Moments of a positive wave function for a quartic-plus-sextic potential in three dimensions

(a) A particle in three dimensions has H = −∇² + V with V = r⁶ + r⁴ (ħ²/2m = 1). E₀ is its lowest energy with angular momentum ℓ = 1. Enclose E₀ by the method of Handy and Bessis, with no trial state.
(b) As in (a), with ℓ = 2.

Bounds are rounded outwards (lower ones down, upper ones up). Gaps and percentages come from the rounded numbers as printed.

(a) Writing ψ = rYf(r), with Y a spherical harmonic, makes f a radial function in 5 dimensions, with ∇²f = f″ + 4f′/r and weight r⁴.

The lowest eigenfunction f is positive, so μₙ = (r²ⁿ e^(−r⁴/4 − r²/4), f) are moments of a positive measure; set μ₀ = 1. Moving H onto the test function gives Eμₙ = (H(r²ⁿ e^(−r⁴/4 − r²/4)), f), which fixes each next moment.

Eμ₀ = 5μ₀/2 + 27μ₁/4 gives μ₁ = (4E − 10)/27. Now μ₁ ≥ 0, that is E ≥ 2.5.

Eμ₁ = −10μ₀ + 9μ₁/2 + 43μ₂/4 gives μ₂ = (16E² − 112E + 1260)/1161. By Cauchy–Schwarz, μ₀μ₂ − μ₁² ≥ 0, that is −32E² + 52E + 3715 ≥ 0. Its real zeros are near −9.99 and 11.618. It is negative for E ≥ 11.7, so E₀ < 11.7.

Eμ₂ = −28μ₁ + 13μ₂/2 + 59μ₃/4 gives μ₃ = (64E³ − 864E² + 27216E − 80920)/68499. By Cauchy–Schwarz, μ₁μ₃ − μ₂² ≥ 0, that is −128E⁴ + 1104E³ + 60428E² − 280280E − 1839775 ≥ 0. Its real zeros are near −19.5, −3.78, 8.269 and 23.6. It is negative on [2.5, 8.2], so E₀ > 8.2.

So 8.20 ≤ E₀ ≤ 11.70, a gap of 36% of the height above the bottom of the well. Numerically (uncertified) E₀ ≈ 9.673. On the same scale the lower bounds 2.50 and 8.20 miss it by 74% and 15%, and the upper by 21%.

(b) Writing ψ = r²Yf(r), with Y a spherical harmonic, makes f a radial function in 7 dimensions, with ∇²f = f″ + 6f′/r and weight r⁶.

Eμ₀ = 7μ₀/2 + 35μ₁/4 gives μ₁ = (4E − 14)/35. Now μ₁ ≥ 0, that is E ≥ 3.5.

Eμ₁ = −14μ₀ + 11μ₁/2 + 51μ₂/4 gives μ₂ = (16E² − 144E + 2268)/1785. By Cauchy–Schwarz, μ₀μ₂ − μ₁² ≥ 0, that is −32E² + 84E + 8673 ≥ 0. Its real zeros are near −15.2 and 17.828. It is negative for E ≥ 17.9, so E₀ < 17.9.

Eμ₂ = −36μ₁ + 15μ₂/2 + 67μ₃/4 gives μ₃ = (64E³ − 1056E² + 42768E − 170856)/119595. By Cauchy–Schwarz, μ₁μ₃ − μ₂² ≥ 0, that is −128E⁴ + 1488E³ + 100836E² − 675864E − 6957657 ≥ 0. Its real zeros are near −24.9, −5.85, 12.415 and 30.0. It is negative on [3.5, 12.4], so E₀ > 12.4.

So 12.4 ≤ E₀ ≤ 17.9, a gap of 36% of the height above the bottom of the well. Numerically (uncertified) E₀ ≈ 15.09. On the same scale the lower bounds 3.5 and 12.4 miss it by 77% and 18%, and the upper by 19%.